The best shape of cluster for the Kondo–Heisenberg model on the tetrahelix at n = 1

Spin-½ electrons move on an infinite one-dimensional lattice. Each site i also has a localized spin ½, labelled i′. The bonds are of three types:
  α (first neighbours): j–(j+1), with t = 1, J′ = 0.2
  β (second neighbours): j–(j+2), with t = 0.5, J′ = 0.05
  γ (third neighbours): j–(j+3), with t = 1, J′ = 0.2
Each site has six bonds.

  H = Σ_bonds [−t T_ij + J′ S_i′·S_j′] + Σ_sites J_K S_i·S_i′,

with T_ij = Σ_σ (c†_iσ c_jσ + h.c.), n_i = n_i↑ + n_i↓ and S_i the spin at i. Here J_K = 1. There is n = 1 electron per site, and e is the ground-state energy per site.

Which of these clusters of four sites gives the highest lower bound on e?
  (a) 0 1 4 6
  (b) 0 1 3 5
  (c) 0 1 3 6
  (d) 0 2 3 6
  (e) 0 1 2 5
  (f) 0 2 3 5
  (g) 0 1 2 4
  (h) 0 1 3 4
  (i) 0 1 2 3

Bounds are rounded outwards (lower ones down, upper ones up). Gaps come from the printed numbers.

Averaging a ground state over the lattice's symmetries keeps its energy and gives equivalent terms equal means. So if a cluster operator h has the same total coefficient, for each type of term, as one cell of H − μ Σ n_i, then e − μ = ⟨h⟩, which is at least the lowest level λ of h over all sectors of particle number and Sᶻ. Each bound has its own best μ, and a cluster's means refer to a mixture of the lowest states of h with the right density. A cell has one α bond, one β bond and one γ bond, so with the sites numbered as listed, equal weights are:
cluster | bonds | shape | weight of a bond (α, β, γ) | of a site
(a) | α 12, β 34, γ 23 | path | 1, 1, 1 | 1/4
(b) | α 12, β 23 34, γ 13 | triangle, one dangling site | 1, 1/2, 1 | 1/4
(c) | α 12, β 23, γ 13 34 | triangle, one dangling site | 1, 1, 1/2 | 1/4
(d) | α 23, β 12, γ 13 34 | triangle, one dangling site | 1, 1, 1/2 | 1/4
(e) | α 12 23, β 13, γ 34 | triangle, one dangling site | 1/2, 1, 1 | 1/4
(f) | α 23, β 12 34, γ 13 24 | two triangles | 1, 1/2, 1/2 | 1/4
(g) | α 12 23, β 13 34, γ 24 | two triangles | 1/2, 1/2, 1 | 1/4
(h) | α 12 34, β 23, γ 13 24 | two triangles | 1/2, 1, 1/2 | 1/4
(i) | α 12 23 34, β 13 24, γ 14 | complete graph | 1/3, 1/2, 1 | 1/4

Upper bounds come from trial states. Uncorrelated sites, filled at random so as to minimize just the on-site terms, have energy −0.75. A Fermi sea among frozen local spins (hardly any net spin) gives e ≤ −1.7087. Matrix-product states of bond dimension 16, 40 and 100 give e ≤ −1.5486, −1.6609 and −1.7358. A gap is the distance from a lower bound to −1.7358, relative to the energy −0.75 + 1.7358 = 0.9858 gained over the uncorrelated sites.

Each bound is at its best μ. N lists the particle numbers in one optimal mixture, with uncertified probabilities.
cluster | equal weights | optimized weights | gap | N | seconds
(a) | −3.8729 | −3.8568 | 215% | 4 | 0.2
(b) | −3.5534 | −3.0473 | 133% | 3 (0.415), 4 (0.171), 5 (0.414) | 1
(c) | −3.6006 | −3.0512 | 133% | 4 | 0.7
(d) | −3.2587 | −2.8581 | 114% | 3 (0.09), 4 (0.82), 5 (0.09) | 0.8
(e) | −3.5847 | −3.1206 | 140% | 3 (0.106), 4 (0.789), 5 (0.105) | 0.9
(f) | −3.1715 | −3.0480 | 133% | 4 | 0.2
(g) | −3.0734 | −2.7693 | 105% | 4 | 1
(h) | −2.7649 | −2.5609 | 84% | 4 | 0.2
(i) | −2.9690 | −2.6090 | 89% | 4 | 0.3

Cluster (h) is best either way. More bonds do not settle it: (i) has 6, against 5 in (h). Reweighting helps (c) most, by 0.5494.

The weights of (a), at μ = 0, round to
  h = −T_12 − 0.5 T_34 − T_23 + 0.11 S_1·S_1′ + 0.55 S_2·S_2′ + 0.34 S_3·S_3′ + 0.2 S_1′·S_2′ + 0.05 S_3′·S_4′ + 0.2 S_2′·S_3′.
With 0, 1, 2, … electrons the lowest levels are about −0.23, −1.75, −3.17, −3.55, −3.857, −3.55, −3.17, −1.75, −0.23. The proved minimum gives e ≥ −3.8568.

The weights of (i), at μ = 1.12, round to
  h = −0.83(T_12 + T_34)/2 − 0.17 T_23 − 0.5(T_13 + T_24)/2 − T_14 + 1.04(S_1·S_1′ + S_4·S_4′)/2 − 0.04(S_2·S_2′ + S_3·S_3′)/2 + 0.2(S_1′·S_2′ + S_3′·S_4′)/2 + 0.05(S_1′·S_3′ + S_2′·S_4′)/2 + 0.2 S_1′·S_4′ − 0.9(n_1 + n_4)/2 − 0.22(n_2 + n_3)/2.
The levels are about −0.19, −2.04, −3.725, −3.727, −3.732, −3.710, −3.691, −3.16, −2.43. The proved minimum gives e ≥ −3.7317 + 1.12 = −2.6117. A separate certificate, not shown, has less rounded coefficients, and its own minimum over all particle numbers gives −2.6090.

For (h), at μ = 0.94, h is the sum over rows of the coefficient times the average of the operators.
operators | equal share | mean at equal shares (uncertified) | optimized coefficient, rounded
S_i·S_i′, total 1:
  S_1·S_1′, S_4·S_4′ | 1/2 | −0.04 | 0.39
  S_2·S_2′, S_3·S_3′ | 1/2 | −0.03 | 0.61
n_i, total −0.94:
  n_1, n_4 | 1/2 | 1.38 | −0.18
  n_2, n_3 | 1/2 | 0.62 | −0.76
The terms that leave no choice add −(T_12 + T_34)/2 − 0.5 T_23 − (T_13 + T_24)/2 + 0.2(S_1′·S_2′ + S_3′·S_4′)/2 + 0.05 S_2′·S_3′ + 0.2(S_1′·S_3′ + S_2′·S_4′)/2.
The levels are about −0.19, −1.80, −3.32, −3.463, −3.503, −3.490, −3.27, −2.67, −2.07. The proved minimum gives e ≥ −3.5034 + 0.94 = −2.5634. A separate certificate with less rounded coefficients gives −2.5609. Equal weights let ⟨n_1⟩ exceed ⟨n_2⟩ by 0.76, and the optimum brings both to about 1.00.

The gap 0.8251 of (h) splits among the terms of H by the difference of their uncertified means:
term | coefficient per site | mean in the bound | in the best trial state | part of the gap
T_ij on α bonds | −1 | 0.9165 | 0.5575 | 0.3590
T_ij on β bonds | −0.5 | 0.7338 | 0.0538 | 0.3400
T_ij on γ bonds | −1 | 0.9165 | 0.7913 | 0.1252
S_i·S_i′ | 1 | −0.2131 | −0.2767 | −0.0636
S_i′·S_j′ on α bonds | 0.2 | −0.3978 | −0.2537 | 0.0288
S_i′·S_j′ on β bonds | 0.05 | 0.2238 | 0.1930 | −0.0015
S_i′·S_j′ on γ bonds | 0.2 | −0.3978 | −0.2117 | 0.0372

Two shapes can share H, each adding its own λ. Pairing (h) with (i) gives −2.5080, and pairing it with (a), (b), (c), (d), (e), (f) or (g) gains nothing at this precision.

Result: −2.5080 ≤ e ≤ −1.7358, a gap of 78%. The lower bound comes from pairing (h) with (i), by a separate certificate that is not shown. The best mean-field energy found, −1.7087, is too high by 0.0271 to 0.7993.

With J_K and J′ set to zero, the optimized bounds become (a) −3.6056, (b) −2.8285, (c) −2.8285, (d) −2.6247, (e) −2.8925, (f) −2.8285, (g) −2.5434, (h) −2.2361 and (i) −2.3432, so the lead is unchanged.